How a Zeeman field on B6 polarizes the rest of NH₂CHCHCHCHBH₂

C₄H₈BN is the planar all-trans zigzag NH₂–CH–CH–CH–CH–BH₂, numbered 1 to 6 in that order. Its chain bonds lie in the yz plane at ±30° to +y, with the even atoms towards +z, and all its angles are 120°. It has N1–C2 = 1.36, C2–C3 = 1.37, C3–C4 = 1.44, C4–C5 = 1.38, C5–B6 = 1.52, N–H = 1.01, C–H = 1.09 and B–H = 1.19 Å. Ĥ is the Coulomb Hamiltonian of 6 π electrons (38 more are frozen) in 6 orbitals: π₁² π₂² π₃² of Hartree–Fock (RHF) in cc-pVDZ, and the 3 virtual π combinations closest to the STO-3G space. Its rounded integrals define a finite-basis problem, not the continuum one. Energies are in Eh, with totals counted from E(RHF) = −235.230 Eh. The Fock levels are π₁ −0.525 (56% on N1), π₂ −0.407 (34% on C4), π₃ −0.275 (31% on C5), π₄ 0.166 (34% on B6), π₅ 0.314 (35% on B6) and π₆ 0.422 (31% on C5). Percentages are uncertified weights of orbitals on atoms and, below, of vectors in excitations i → a of the RHF determinant (only the largest are listed).

ψ is the lowest of 175 ¹A′ states (in Cs), with energy E₀. Let O_b be the π spin S_z on atom b, in Löwdin-orthogonalized projections of the valence STO-3G functions. Adding −εO_a to Ĥ, where a is B6, changes ⟨O_b⟩ by εR_b to first order. Bound R_b, first when b is N1. Bounds are rounded outwards. Widths are taken from the printed bounds; other table entries, intermediate steps and diagnostics use unrounded values.

As an exception, the self-response's ratio to the uncoupled one comes from the printed numbers. Its range is rounded outwards.

R_b = 2⟨f|K⁻¹|g⟩, where K = Ĥ − E₀, and f and g are O_aψ and O_bψ, both triplets. An untimed diagonalization, then verified, supplies ψ and the gap in K ⪰ Δ for each symmetry in which f has a part:
symmetry | states | lowest state | Δ | f consists of | ‖f‖ | ‖g‖ | ⟨f, g⟩
³A′ | 189 | 80% π₃ → π₄ | 0.158 | 28% π₃ → π₄ and 26% π₃ → π₅ | 0.2159 | 0.2102 | −0.0018

For any x and y, with residuals r = f − Kx and s = g − Ky, J = ⟨f, y⟩ + ⟨x, s⟩ is off by ⟨r|K⁻¹|s⟩. As ‖2K⁻¹ − 1/Δ‖ ≤ 1/Δ, R_b lies in 2J + (⟨r, s⟩ ± ‖r‖‖s‖)/Δ (Barnsley–Robinson). With x = y = 0 this is (−0.001759 ± 0.2159×0.2102)/0.158 ≈ [−0.30, 0.28]. Taking x = f/ω, with f's mean excitation energy ω = 0.323, and y likewise, gives −0.0187 + (−0.001122 ± 0.06138×0.05534)/0.158 ≈ [−0.048, −0.004]. Later rows make J stationary in larger spaces: the span of O_cψ over all atoms c, or excitations of the determinant. Widths are relative to the uncertified R_b = −0.0341.
x and y | dimension | ms | 2J | centre shift | ± | R_b | relative width | R_a
x = y = 0 | 0 | 1 | 0 | −0.011 | 0.287 | [−0.30, 0.28] | 1700% | [0.00, 0.60]
x ∝ f, y ∝ g | 1 | 2 | −0.0187 | −0.0071 | 0.0215 | [−0.048, −0.004] | 129% | [0.288, 0.337]
span of all O_cψ | 5 | 2 | −0.03348 | −0.00107 | 0.00484 | [−0.0394, −0.0297] | 28% | [0.3209, 0.3286]
singles | 9 | 2 | −0.028 | −0.016 | 0.099 | [−0.15, 0.06] | 616% | [0.28, 0.53]
up to doubles | 54 | 2 | −0.029 | −0.015 | 0.084 | [−0.13, 0.04] | 499% | [0.29, 0.50]
up to triples | 135 | 2 | −0.0341 | −0.00011 | 0.00134 | [−0.0356, −0.0328] | 8.2% | [0.3226, 0.3260]
up to quadruples | 180 | 3 | −0.034097 | −0.000109 | 0.000239 | [−0.03445, −0.03396] | 1.4% | [0.32290, 0.32349]

The 5 vectors made from the correlated ψ give an interval 18 times narrower than the 54 excitations of the determinant.

For all atoms, beside the uncertified sum over uncoupled RHF orbitals:
b | bonds from B6 | ⟨f, g⟩ | uncoupled | x ∝ f, y ∝ g | span of all O_cψ | up to quadruples | first of all the trial spaces to fix the sign
B6 | 0 | 0.0466 | 0.166 | [0.288, 0.337] | [0.3209, 0.3286] | [0.32290, 0.32349] | x ∝ f, y ∝ g
C5 | 1 | −0.0236 | −0.057 | [−0.06, 0.07] | [0.033, 0.060] | [0.04427, 0.04465] | span of all O_cψ
C4 | 2 | −0.0164 | −0.069 | [−0.31, −0.16] | [−0.281, −0.249] | [−0.26368, −0.26333] | x ∝ f, y ∝ g
C3 | 3 | 0.0001 | −0.009 | [−0.05, 0.08] | [0.024, 0.050] | [0.03771, 0.03808] | span of all O_cψ
C2 | 4 | −0.0049 | −0.022 | [−0.15, −0.01] | [−0.121, −0.096] | [−0.10800, −0.10767] | x ∝ f, y ∝ g
N1 | 5 | −0.0018 | −0.010 | [−0.048, −0.004] | [−0.0394, −0.0297] | [−0.03445, −0.03396] | x ∝ f, y ∝ g

Alternation of the sign with the number of bonds provably fails at C5, C4, C3 and C2. The uncoupled estimate has the wrong sign at C5 and C3. By the best bounds on R_a, the self-response is 1.94 to 1.95 times the uncoupled one.